Heat-bath dynamics of the paths of a 4-state Markov chain

A doubly infinite sequence of the letters a, b, c, d is a stationary Markov chain, whose transition matrix is [[2,1,1,0], [1,0,2,1], [1,2,0,1], [1,2,0,1]]/4. At rate 1 each site is redrawn given all the others. Bound the generator's gap Δ in equilibrium.

All bounds are rounded outwards (lower ones down, upper ones up). The percentage width comes from the printed bounds, as does the percentage after “at least”, which is rounded down.

Minus the generator is H = Σhᵢ, with projectors hᵢ = 1 − (conditional average over site i). In each context, with a dot for that site, the odds of a:b:c:d are
4:1:1:0 in a·a
1:0:1:0 in a·b
1:1:0:0 in a·c
0:1:1:0 in a·d
2:0:2:1 in b·a
1:0:4:2 in b·b
0:0:2:1 in b·d
2:2:0:1 in c·a d·a
1:0:0:2 in c·b d·b
1:4:0:0 in c·c d·c
0:2:0:1 in c·d d·d
Elsewhere its value is forced.
The moves connect all fillings of 2 or more sites, so only constants are invariant.

Path coupling gives Δ ≥ κ if a one-site difference between two copies always heals faster, by κ, than it spreads. The same update rule extends to forbidden configurations, so the copies may pass through those. The difference heals at rate 1, and spreads at the total variation by which it shifts a neighbour's law. When the site beyond is a, b, c, d, that is:
difference | left | right | worst total
a/b | 1/3, 9/35, 7/15, 7/15 | 13/30, 5/14, 1/2, 1/2 | 29/30
a/c | 1/3, 3/5, 2/5, 2/5 | 13/30, 2/3, 3/10, 1/2 | 19/15
a/d | 2/3, 2/5, 2/5, 2/5 | 13/30, 2/3, 3/10, 1/2 | 4/3
b/c | 1/2, 6/7, 4/5, 4/5 | 2/5, 4/7, 4/5, 2/3 | 58/35
b/d | 1/2, 1/7, 2/3, 2/3 | 2/5, 4/7, 4/5, 2/3 | 22/15
c/d | 1/2, 1, 1/3, 1/3 | 0, 0, 0, 0 | 1
So κ = 1 − 58/35 = −23/35, which fails.

H² is H plus anticommutators, and only nearby ones can be negative. They obey {hᵢ,hⱼ} ≥ −c(hᵢ + hⱼ), with c the largest canonical correlation below 1 between the two sites, given the rest. The leading cases, one for each nonzero value:
context | joint weights | c²
a··a | [[8,2,2,0], [2,0,2,1], [2,2,0,1], [0,0,0,0]] | (90x − 13)(5x − 1) = 0, x = 1/5
a··b | [[4,0,4,0], [1,0,4,2], [1,0,0,2], [0,0,0,0]] | 252x² − 107x + 8 = 0, x = 0.328
a··c | [[4,4,0,0], [1,0,0,0], [1,4,0,0], [0,0,0,0]] | 11/60
a··d | [[0,2,2,0], [0,0,2,1], [0,2,0,1], [0,0,0,0]] | (6x − 1)(3x − 1) = 0, x = 1/3
b··a | [[4,1,1,0], [0,0,0,0], [4,4,0,2], [2,2,0,1]] | 6/25
b··b | [[2,0,2,0], [0,0,0,0], [2,0,0,4], [1,0,0,2]] | 17/30
b··d | [[0,1,1,0], [0,0,0,0], [0,4,0,2], [0,2,0,1]] | 10/21
c··a | [[4,1,1,0], [4,0,4,2], [0,0,0,0], [2,2,0,1]] | 5625x² − 2150x + 144 = 0, x = (43 + √553)/225
c··c | [[2,2,0,0], [2,0,0,0], [0,0,0,0], [1,4,0,0]] | 17/50
c··d | [[0,1,1,0], [0,0,4,2], [0,0,0,0], [0,2,0,1]] | 405x² − 234x + 16 = 0, x = (13 + √89)/45
So c ≤ 0.753: H² ≥ (1 − 2c)H has coefficient −0.506 and fails.

The transfer matrix on a, b, c, d is [[2,1,1,0], [1,0,2,1], [1,2,0,1], [1,2,0,1]]/4. From (2x + 1)x(4x − 1)(x − 1) = 0 its top eigenvalue is 1, with left vector (6, 5, 4, 3) and right (1, 1, 1, 1). So P(aa) = 1/6, P(ab) = 1/12, P(ac) = 1/12, P(ba) = 5/72, P(bc) = 5/36, P(bd) = 5/72, P(ca) = 1/18, P(cb) = 1/9, P(cd) = 1/18, P(da) = 1/24, P(db) = 1/12, P(dd) = 1/24.

Upper bounds. A test function Σₓe^(ikx)uₓ gives Δ ≤ f/S, its Dirichlet form over its variance, per site. Below, [w] is 1 where the string w occurs and 0 elsewhere. For u = [b] − [c] at k = π, f sums probability × rate × |change|² over one direction of each move that contributes: a(b→a)a 1/48 × 2/3 × 1; a(b→a)c 1/24 × 1/2 × 1; a(c→a)a 1/48 × 2/3 × 1; a(c→a)b 1/24 × 1/2 × 1; a(c→b)a 1/48 × 1/6 × 4; a(c→b)d 1/48 × 1/2 × 4; b(c→a)a 5/144 × 2/5 × 1; b(c→a)b 5/72 × 1/7 × 1; b(d→c)a 5/288 × 2/5 × 1; b(d→c)b 5/144 × 4/7 × 1; b(d→c)d 5/288 × 2/3 × 1; c(b→a)a 1/36 × 2/5 × 1; c(b→a)c 1/18 × 1/5 × 1; c(d→b)a 1/72 × 2/5 × 1; c(d→b)d 1/72 × 2/3 × 1; d(b→a)a 1/48 × 2/5 × 1; d(b→a)c 1/24 × 1/5 × 1; d(d→b)a 1/96 × 2/5 × 1; d(d→b)d 1/96 × 2/3 × 1. S is the Fourier sum of the covariances at all distances. The best few distinct bounds from each length of string, with k the best multiple of π/2 or π/3 for each u:
u | mean | covariance at distance 0, 1, … | k | S | f | Δ ≤
[b] | 5/18 | 65/324, −25/324, 115/2592 | π | 19/36 | 49/432 | 49/228
[c] | 2/9 | 14/81, −4/81, 13/648 | π | 16/45 | 335/3024 | 0.312
[b] − [c] | 1/18 | 161/324, −41/162, 167/1296 | π | 91/60 | 127/504 | 0.167
[b] − [d] | 1/9 | 35/81, −10/81, 37/648 | π | 41/45 | 0.267 | 0.294
[bc] | 5/36 | 155/1296, −25/1296, 5/324 | π | 31/144 | 0.1024 | 0.476
[cb] | 1/9 | 8/81, −1/81, 5/324 | π | 17/90 | 265/3024 | 0.464
Optimizing u on 2, 3, 4, 5 sites (8, 24, 72, 216 parameters, 0.3 s) gives Δ ≤ 0.154, 0.1473, 0.1467, 0.1466 at k = π.

Lower bounds. Let εₘ be the least nonzero level of m consecutive terms with the worst fixed boundary. Terms more than 1 apart commute, so their products are ≥ 0, and ‖h‖ ≤ 1. Squaring the block and adding its translates, as Knabe did, then gives Δ ≥ (mεₘ − 1)/(m − 1), which no length below makes positive. Gosset and Mozgunov's weights j(m + 1 − j) on the terms give (35/32)(ε₅ − 1/7) at m = 5. A semidefinite program also finds a γ for which H² − γH splits into positive m-term pieces and positive distant products, so Δ ≥ γ.
m | largest matrix | εₘ ≥ | that boundary | Gosset–Mozgunov | unknowns in the program | γ | seconds
2 | 9 | 0.2472 | b…b | none | 25 | fails (≈ −0.11) | 0.05
3 | 27 | 0.2016 | c…d | none | 327 | 0.125 | 0.2
4 | 81 | 0.1885 | c…d | none | 3261 | 0.1437 | 12
5 | 243 | 0.1758 | c…d | 0.0360 | – | not run | 0.4

So 0.1437 ≤ Δ ≤ 0.1466, a width of 2.0% of the upper bound. The level ε₅ exceeds Δ by at least 19%.